Consistent marginals for the spin-½ Ising chain with a field along z and a three-spin term

Each site n ∈ ℤ has a spin Sₙ of length ½ (ħ = 1), and

H = Σₙ [−SˣₙSˣₙ₊₁ − 0.75 Sᶻₙ + 3 (SˣₙSᶻₙ₊₁Sˣₙ₊₂ + SʸₙSᶻₙ₊₁Sʸₙ₊₂)].

Bound the ground-state energy per site, e, by requiring a cluster's density matrix to look translation invariant.

Gaps and percentages come from the printed, rounded numbers, unless stated otherwise.

On S₁…S₆, sharing each term equally among its copies gives

K = −(1/5) (Sˣ₁Sˣ₂ + Sˣ₂Sˣ₃ + Sˣ₃Sˣ₄ + Sˣ₄Sˣ₅ + Sˣ₅Sˣ₆) − (1/8) (Sᶻ₁ + Sᶻ₂ + Sᶻ₃ + Sᶻ₄ + Sᶻ₅ + Sᶻ₆) + (3/4) (Sˣ₁Sᶻ₂Sˣ₃ + Sʸ₁Sᶻ₂Sʸ₃ + Sˣ₂Sᶻ₃Sˣ₄ + Sʸ₂Sᶻ₃Sʸ₄ + Sˣ₃Sᶻ₄Sˣ₅ + Sʸ₃Sᶻ₄Sʸ₅ + Sˣ₄Sᶻ₅Sˣ₆ + Sʸ₄Sᶻ₅Sʸ₆),

whose translates add up to H. The sectors of K begin at −0.6980 for even parity of the number of steps down from all spins up and −0.612 for odd. So e ≥ −0.6980 (bounds are verified and rounded outwards). Averaged over translations, the true state has the same reduced density matrix (marginal) on S₁…S₅ and S₂…S₆, and minimizing ⟨K⟩ under that condition raises the bound to −0.6578. To see what matters, each row below requires one more operator to have the same mean on all its copies in the cluster. Each was picked for its gain and simplicity, from up to 13 tried at that step.

operator | copies' means in the previous optimal density matrix | e ≥ | part of the full gain so far | lost if only this row is dropped (from unrounded values)
Sᶻₙ | 0.29, 0.20, 0.04, 0.04, 0.20, 0.29 | −0.6741 | 59% | 74%
SʸₙSᶻₙ₊₁Sᶻₙ₊₂Sʸₙ₊₃ | 0.003, −0.016, 0.003 | −0.6609 | 92% | 17%
SʸₙSʸₙ₊₁ | −0.068, −0.039, −0.084, −0.039, −0.068 | −0.6583 | 99% | 7%

The multipliers of these conditions add terms that cancel between translates. Rounded, they give the certificate

K′ = −0.2 Sˣ₁Sˣ₂ − 0.2 Sˣ₂Sˣ₃ − 0.2 Sˣ₃Sˣ₄ − 0.2 Sˣ₄Sˣ₅ − 0.2 Sˣ₅Sˣ₆ − 0.04 Sᶻ₁ − 0.1 Sᶻ₂ − 0.235 Sᶻ₃ − 0.235 Sᶻ₄ − 0.1 Sᶻ₅ − 0.04 Sᶻ₆ + 0.76 (Sˣ₁Sᶻ₂Sˣ₃ + Sʸ₁Sᶻ₂Sʸ₃) + 0.74 (Sˣ₂Sᶻ₃Sˣ₄ + Sʸ₂Sᶻ₃Sʸ₄) + 0.74 (Sˣ₃Sᶻ₄Sˣ₅ + Sʸ₃Sᶻ₄Sʸ₅) + 0.76 (Sˣ₄Sᶻ₅Sˣ₆ + Sʸ₄Sᶻ₅Sʸ₆) + 0.54 Sʸ₁Sᶻ₂Sᶻ₃Sʸ₄ − 1.08 Sʸ₂Sᶻ₃Sᶻ₄Sʸ₅ + 0.54 Sʸ₃Sᶻ₄Sᶻ₅Sʸ₆ − 0.02 Sʸ₁Sʸ₂ + 0.06 Sʸ₂Sʸ₃ − 0.08 Sʸ₃Sʸ₄ + 0.06 Sʸ₄Sʸ₅ − 0.02 Sʸ₅Sʸ₆.

The sectors of K′ begin at −0.6590 for even parity and −0.656 for odd. So e ≥ −0.6590. The last row's −0.6583 uses the multipliers before rounding, and the full −0.6578 uses all the conditions, in separate certificates.

On S₁…S₇, equal shares give −0.6707, and equal marginals on S₁…S₆ and S₂…S₇ give −0.6205.

operator | copies' means in the previous optimal density matrix | e ≥ | part of the full gain so far | lost if only this row is dropped (from unrounded values)
Sᶻₙ | 0.32, 0.20, 0.13, 0.05, 0.13, 0.20, 0.32 | −0.6494 | 42% | 50%
SˣₙSˣₙ₊₁ | 0.147, 0.082, 0.071, 0.071, 0.082, 0.147 | −0.6406 | 60% | 36%
SˣₙSᶻₙ₊₁Sˣₙ₊₂ + SʸₙSᶻₙ₊₁Sʸₙ₊₂ | −0.155, −0.149, −0.114, −0.149, −0.155 | −0.6294 | 82% | 22%

Rounded, the multipliers of these conditions give

K″ = −0.01 Sˣ₁Sˣ₂ − 0.19 Sˣ₂Sˣ₃ − 0.3 Sˣ₃Sˣ₄ − 0.3 Sˣ₄Sˣ₅ − 0.19 Sˣ₅Sˣ₆ − 0.01 Sˣ₆Sˣ₇ − 0.04 Sᶻ₁ − 0.03 Sᶻ₂ − 0.25 Sᶻ₃ − 0.11 Sᶻ₄ − 0.25 Sᶻ₅ − 0.03 Sᶻ₆ − 0.04 Sᶻ₇ + 0.66 (Sˣ₁Sᶻ₂Sˣ₃ + Sʸ₁Sᶻ₂Sʸ₃) + 0.21 (Sˣ₂Sᶻ₃Sˣ₄ + Sʸ₂Sᶻ₃Sʸ₄) + 1.26 (Sˣ₃Sᶻ₄Sˣ₅ + Sʸ₃Sᶻ₄Sʸ₅) + 0.21 (Sˣ₄Sᶻ₅Sˣ₆ + Sʸ₄Sᶻ₅Sʸ₆) + 0.66 (Sˣ₅Sᶻ₆Sˣ₇ + Sʸ₅Sᶻ₆Sʸ₇).

The sectors of K″ begin at −0.629 for even parity and −0.63095 for odd. So e ≥ −0.6310. The last row's −0.6294 uses the multipliers before rounding, and the full −0.6205 uses all the conditions, in separate certificates.

Matrix-product states of bond dimension χ give e ≤ −0.542 (χ = 2), −0.595 (χ = 4), −0.601 (χ = 8) and −0.602 (χ = 16 to 32). The best product state found has −0.424, so the correlation energy is about 0.178. The table's three lower bounds impose no condition, equal means for the terms of H, and equal marginals. The gap from the third to −0.602 is given relative to the correlation energy.

cluster | states | no condition | terms of H | marginals | gap | time
S₁S₂S₃ | 8 | −0.875 | −0.802 | −0.802 | 112% | 0.03 s
S₁…S₄ | 16 | −0.795 | −0.794 | −0.788 | 104% | 0.02 s
S₁…S₅ | 32 | −0.732 | −0.672 | −0.672 | 39% | 0.03 s
S₁…S₆ | 64 | −0.6980 | −0.663 | −0.6578 | 31% | 0.07 s
S₁…S₇ | 128 | −0.6707 | −0.6294 | −0.6205 | 10% | 0.6 s

Hence −0.6205 ≤ e ≤ −0.602. The lower bound comes from the marginals on S₁…S₇, by a separate certificate that is not printed. On S₁…S₇, operators outside H close 32% of the gap left at −0.6294.

uncertified mean | optimum on 6 spins | on 7 | trial state
SˣₙSˣₙ₊₁ | 0.062 | 0.096 | 0.103
Sᶻₙ | 0.189 | 0.177 | 0.180
SˣₙSᶻₙ₊₁Sˣₙ₊₂ + SʸₙSᶻₙ₊₁Sʸₙ₊₂ | −0.151 | −0.130 | −0.121
SʸₙSᶻₙ₊₁Sᶻₙ₊₂Sʸₙ₊₃ | 0.004 | −0.011 | −0.004
SʸₙSʸₙ₊₁ | −0.060 | −0.051 | −0.075

The optimum has entropy under 0.01 bits on S₁…S₆ but 0.89 on S₁…S₅, a drop that no translation-invariant state can have. On S₁…S₇ the drop is 0.38 bits.

With coefficient g on O = SˣₙSᶻₙ₊₁Sˣₙ₊₂ + SʸₙSᶻₙ₊₁Sʸₙ₊₂, equal marginals within S₁…S₆ and freshly optimized trial states with χ ≤ 16 give:

g | e ≥ | e ≤ | product state | gap | ⟨O⟩ at the optimum | in the trial state
0.75 | −0.43067 | −0.43006 | −0.37500 | 1.1% | −0.029 | −0.025
1.5 | −0.4694 | −0.4602 | −0.3790 | 11% | −0.080 | −0.059
3 | −0.6578 | −0.602 | −0.424 | 31% | −0.151 | −0.121
4.5 | −0.895 | −0.802 | −0.500 | 31% | −0.162 | −0.141
6 | −1.140 | −1.020 | −0.586 | 28% | −0.165 | −0.148